The Hartree–Fock weight in triplet NCl, from energy moments

NCl has a bond of 1.62 Å, with z pointing from N to Cl. Ĥ is the Coulomb Hamiltonian of 12 electrons (12 more are frozen) in 8 orbitals: 5σ² 6σ² 7σ² 2π⁴ 3π² of Hartree–Fock (ROHF) in cc-pVTZ, and the virtual combination closest to the STO-3G space. Its rounded integrals define a finite-basis problem, not the continuum one. Energies are in mEh, with totals counted from E(ROHF) = −513.896 Eh. The spin-averaged Fock levels are 5σ −1258 (60% on Cl), 6σ −922 (51% on Cl), 7σ −570 (60% on N), 2π −539 (93% on Cl), 3π −188 (93% on N) and 8σ 343 (51% on N). Percentages are uncertified weights of orbitals on atoms and, below, of vectors in excitations i → a of the ROHF determinant (only the largest are listed).

ψ is the lowest of 96 ³A₂ states (in C₂v), with energy E₀. Bound w = |⟨Φ|ψ⟩|², for the ROHF determinant Φ, from its Lanczos coefficients a_k (diagonal) and b_k, which encode its energy moments, and a sharp floor under the second level. Bounds are rounded outwards. Widths are taken from the printed bounds; other table entries, intermediate steps and diagnostics use unrounded values.

As exceptions, (V/D)², the share of the variance and the share of the slack come from the printed numbers.

The second ³A₂ level (88% 2π → 3π), rounded down, is β = 237. A verified Cholesky factorization of Ĥ − β plus a rank-one term proves that only ψ lies below it (this step needs the whole matrix, and is not timed below). So w is Φ's whole weight below 237. These are the heaviest excitations in ψ, each with the norm V and mean energy D of its part of ĤΦ, and the first-order weight (V/D)² (all uncertified):
excitation | coupling V | energy D | (V/D)² | weight in ψ
7σ 2π → 3π 8σ | 107 | 1044 | 0.011 | 0.011
7σ² → 8σ² | 120 | 1140 | 0.011 | 0.0082
2π → 3π | 0 | – | 0 | 0.0054
6σ → 8σ | 45 | 889 | 0.0026 | 0.0027
5σ → 8σ | 50 | 1127 | 0.0020 | 0.0019

Their V² make up 57% of the variance, b₁² = 230.13². With a₁ = 0, Cantelli's inequality gives w ≥ 237²/(237² + 230.13²) ≈ 0.514. Next, a₂ = 1555.26, so the Ritz values are 777.63 ∓ √(777.63² + 230.13²) = −33.34 and 1588.60. As E₀ is below the first, averaging (Ĥ − 1588.60)² in Φ gives w ≤ (230.13² + 1588.60²)/1621.94² ≈ 0.980 (Gauss). For the other side, the pivots of the Lanczos matrix minus β start from d₁ = −237, with d₂ = 1555.26 − 237 + 230.13²/237 = 1541.7. Closing the chain with a* = β + b₂²/d₂ = 237 + 591.72²/1541.7 = 464.1 makes β an eigenvalue, with the levels −56.4, 237 and 1838.8 (Gauss–Radau) and the lowest eigenvector (1, −0.2451, 0.2786). No spectrum with these moments has less weight below β (Chebyshev–Markov–Stieltjes), so w ≥ 1/(1 + 0.2451² + 0.2786²) ≈ 0.878.

Repeating this for 10 steps (0.9 ms to find a_k and b_k), the lowest levels also enclose E₀ (Lehmann, Ritz). The last column uses the uncertified w = 0.96234:
k | a_k | b_k | d_k | a* | E₀ ≥ | E₀ ≤ | w ≥ | w ≤ | width/(1 − w)
1 | 0 | 230 | −237 | 14 | −223.5 | 0 | 0.514 | 1 | 13
2 | 1555 | 592 | 1542 | 464 | −56.5 | −33.3 | 0.878 | 0.980 | 2.7
3 | 1910 | 849 | 1445 | 736 | −42.2 | −37.4 | 0.945 | 0.972 | 0.72
4 | 2232 | 1311 | 1496 | 1385 | −40.2 | −38.4 | 0.957 | 0.969 | 0.32
5 | 2475 | 1334 | 1090 | 1869 | −39.71 | −38.94 | 0.9601 | 0.9665 | 0.17
6 | 2914 | 1026 | 1045 | 1244 | −39.54 | −39.27 | 0.9614 | 0.9642 | 0.074
7 | 1945 | 746 | 701 | 1031 | −39.482 | −39.403 | 0.96201 | 0.96297 | 0.025
8 | 1787 | 939 | 756 | 1404 | −39.468 | −39.440 | 0.96217 | 0.96256 | 0.010
9 | 2715 | 1019 | 1311 | 1030 | −39.4598 | −39.4509 | 0.96227 | 0.96242 | 0.0040
10 | 1869 | 726 | 839 | 865 | −39.4571 | −39.4545 | 0.962320 | 0.962366 | 0.0012

At k = 3, 64% of the slack is in the lower bound, whose spectrum puts 0.033 at 237. The true second level has no weight, and the heaviest excited levels have 0.0090 at 258 (81% 2π → 3π), 0.0045 at 1194 (33% 7σ² → 8σ²) and 0.0034 at 1197 (57% 2π² → 8σ²), uncertified. Lowering β to 99 or 16 would leave w ≥ 0.886 or 0.622. Knowing E₀ = −39.46 would give Eckart's w ≥ 237/276.46 ≈ 0.857, and Gordon's w ≤ 1/(1 + (39.46/230.13)²) ≈ 0.972, and then [0.950, 0.967] at k = 2, [0.9602, 0.9643] at k = 3 and [0.9616, 0.9631] at k = 4.

Varying N–Cl, with new orbitals each time:
N–Cl | b₁ | a₂ | b₂ | β | w ≥ (Cantelli) | w at k = 2 | w later | heaviest excitation
1.40 Å | 250 | 1942 | 671 | 271 | 0.539 | [0.902, 0.985] | [0.9721, 0.9755] at k = 5 | 0.82% 2π 7σ → 3π 8σ
1.62 Å | 230 | 1555 | 592 | 237 | 0.514 | [0.878, 0.980] | [0.9614, 0.9642] at k = 6 | 1.1% 7σ 2π → 3π 8σ
1.90 Å | 214 | 1164 | 555 | 181 | 0.418 | [0.794, 0.970] | [0.9351, 0.9376] at k = 7 | 2.8% 7σ² → 8σ²
2.20 Å | 206 | 905 | 546 | 110 | 0.222 | [0.599, 0.956] | [0.8690, 0.8717] at k = 9 | 6.7% 7σ² → 8σ²
2.60 Å | 204 | 728 | 543 | 33 | 0.025 | [0.242, 0.937] | [0.7025, 0.7067] at k = 10 | 16% 7σ → 8σ

So w falls at each step from 1.40 Å to 2.60 Å.